The vertical singlet–triplet gap of nitrite, by partitioning

Nitrite, NO₂⁻, lies in the yz plane, with z pointing from N along the bisector of its two equal bonds. It has N–O = 1.26 Å and ∠ONO = 116°. Ĥ is the Coulomb Hamiltonian of 14 electrons (10 more are frozen) in 10 orbitals: 4a₁² 5a₁² 3b₂² 1b₁² 4b₂² 1a₂² 6a₁² of Hartree–Fock (RHF) in aug-cc-pVDZ, and the 3 virtual combinations closest to the STO-3G space. Its rounded integrals define a finite-basis problem, not the continuum one. Energies are in mEh, with totals counted from E(RHF) = −204.120 Eh. The Fock levels are 4a₁ −623 (67% on O), 5a₁ −435 (56% on O), 3b₂ −430 (78% on O), 1b₁ −388 (58% on O), 4b₂ −213 (100% on O), 1a₂ −189 (100% on O), 6a₁ −161 (66% on O), 2b₁ 433 (58% on N), 7a₁ 905 (52% on O) and 5b₂ 955 (54% on N). Percentages are uncertified weights of orbitals on sets of like atoms and, below, of vectors in excitations i → a of the RHF determinant (only the largest are listed). The active orbitals are then relaxed to minimize the mean energy of the two states below (CASSCF), and keep their names.

Bound G = E(triplet) − E(singlet) between the lowest states of each spin in these orbitals (labels in C₂v), from growing sets of perturbatively selected configurations. Bounds are rounded outwards. Widths are taken from the printed bounds; other table entries, intermediate steps and diagnostics use unrounded values.

As an exception, the bounds on G come from the printed bounds on the two energies. The Ritz bound U is rounded up.

Each set starts from the heaviest configuration in its spin's lowest state, as found by an untimed diagonalization. The kept configurations give a Ritz bound U, with residual r. Replacing Ĥ's block among the others by anything smaller gives a lower bound, as a small Schur complement. Two choices are a flat floor q, and a scaled diagonal U + κ(D − U), with D each configuration's mean energy. The best q and κ are found from that whole block, and proved by Cholesky factorizations. For small r, the scaled bound is usually about U − e₂/κ, where e₂ = Σr²/(D − U) is the second-order correction.

The singlet (1294 ¹A₁ states) starts from RHF's occupations. Its largest second-order terms are 19.2 (3b₂ 1b₁ → 2b₁ 5b₂), 17.3 (1a₂² → 2b₁²) and 16.6 (1b₁² → 2b₁²). With a residual norm of 441.22 and q = 195, the flat bound is 100.04 − √(94.96² + 441.22²) ≈ −351.3.
kept | ms | U | ‖r‖ | q | flat bound | e₂ | κ | scaled bound | state that limits κ
1 | 1000 | 5.1 | 441 | 195 | −351.3 | 149 | 0.38 | −247.4 | 33% 1b₁ → 2b₁
7 | 1200 | −42.1 | 346 | 195 | −293.7 | 75.4 | 0.44 | −183.1 | 63% 6a₁² → 2b₁²
24 | 1200 | −79.8 | 249 | 346 | −238.0 | 32.8 | 0.49 | −150.5 | 52% 4b₂² → 2b₁²
89 | 1300 | −105.8 | 125 | 448 | −175.5 | 6.07 | 0.57 | −118.3 | 53% 4b₂² → 2b₁²
239 | 1300 | −110.2 | 62.3 | 662 | −190.0 | 1.26 | 0.67 | −112.4 | 29% 4b₂² 6a₁ → 2b₁² 7a₁
582 | 2100 | −111.36 | 23.7 | 1143 | −111.88 | 0.156 | 0.70 | −111.61 | 22% 3b₂ 4b₂² → 2b₁² 5b₂
With 239 kept, the scaled bound is 0.89 under the uncertified −111.514, and the flat one 78.

The triplet (1748 ³B₁ states) starts from 6a₁ → 2b₁. Its largest second-order terms are 12.2 (4b₂ 1a₂ → 2b₁²), 11.4 (3b₂ 4b₂ → 2b₁ 7a₁) and 9.43 (3b₂ 1b₁ 6a₁ → 2b₁² 5b₂). With a residual norm of 416.94 and q = 233, the flat bound is 166.92 − √(66.08² + 416.94²) ≈ −255.3.
kept | ms | U | ‖r‖ | q | flat bound | e₂ | κ | scaled bound | state that limits κ
1 | 3400 | 100.9 | 417 | 233 | −255.3 | 147 | 0.32 | −157.0 | 65% 5a₁ → 2b₁
7 | 3700 | 76.5 | 366 | 432 | −160.7 | 90.2 | 0.53 | −73.1 | 43% 4a₁ → 2b₁
28 | 3100 | 47.5 | 297 | 550 | −96.8 | 52.9 | 0.58 | −39.5 | 26% 1b₁ → 7a₁
106 | 2900 | 7.4 | 158 | 552 | −74.5 | 11.8 | 0.59 | −18.0 | 27% 1b₁ → 7a₁
311 | 2900 | −1.5 | 74.7 | 807 | −9.9 | 1.91 | 0.67 | −4.7 | 32% 1a₂² → 2b₁ 7a₁
789 | 5800 | −3.19 | 24.0 | 1316 | −3.69 | 0.167 | 0.73 | −3.44 | 12% 4b₂ 1a₂² → 2b₁ 7a₁ 5b₂
With 311 kept, the scaled bound is 1.3 under the uncertified −3.355, and the flat one 6.5. Ignoring the signs outside the kept 311, as Gershgorin's discs do, would cut κ from 0.67 to −0.58.

Factorizations show that no other symmetry of either spin in this space falls below its bound. Row by row, with the better lower bound, G lies in [−162.1, 348.3], [−31.0, 259.6], [40.3, 198.0], [87.8, 125.7], [105.5, 110.9] and [107.92, 108.42]. The last is [2.936, 2.951] eV, with a width of 0.46% of the uncertified |G| = 108.2 mEh. In this space the singlet is lower, as row 3 is the first to show.

Varying ∠ONO, with new orbitals and about 45% kept:
∠ONO | singlet | energy | triplet | energy | G
90° | ¹A₁, 90% RHF's occupations | [−21.87, −21.70] | ³A₂, 91% 4b₂ → 2b₁ | [37.98, 38.19] | [59.68, 60.06]
110° | ¹A₁, 91% RHF's occupations | [−107.36, −107.10] | ³B₁, 92% 6a₁ → 2b₁ | [11.13, 11.39] | [118.23, 118.75]
116° | ¹A₁, 91% RHF's occupations | [−111.61, −111.36] | ³B₁, 93% 6a₁ → 2b₁ | [−3.44, −3.19] | [107.92, 108.42]
130° | ¹A₁, 91% RHF's occupations | [−97.24, −97.00] | ³B₁, 93% 6a₁ → 2b₁ | [−17.30, −17.06] | [79.70, 80.18]
150° | ¹A₁, 90% RHF's occupations | [−32.62, −32.38] | ³B₁, 93% 6a₁ → 2b₁ | [−2.63, −2.42] | [29.75, 30.20]
170° | ¹A₁, 85% RHF's occupations | [63.09, 63.30] | ³B₁, 91% 6a₁ → 2b₁ | [36.50, 36.67] | [−26.80, −26.42]

So G is higher at 110° than at any other value shown, and it has opposite signs at 150° and 170°.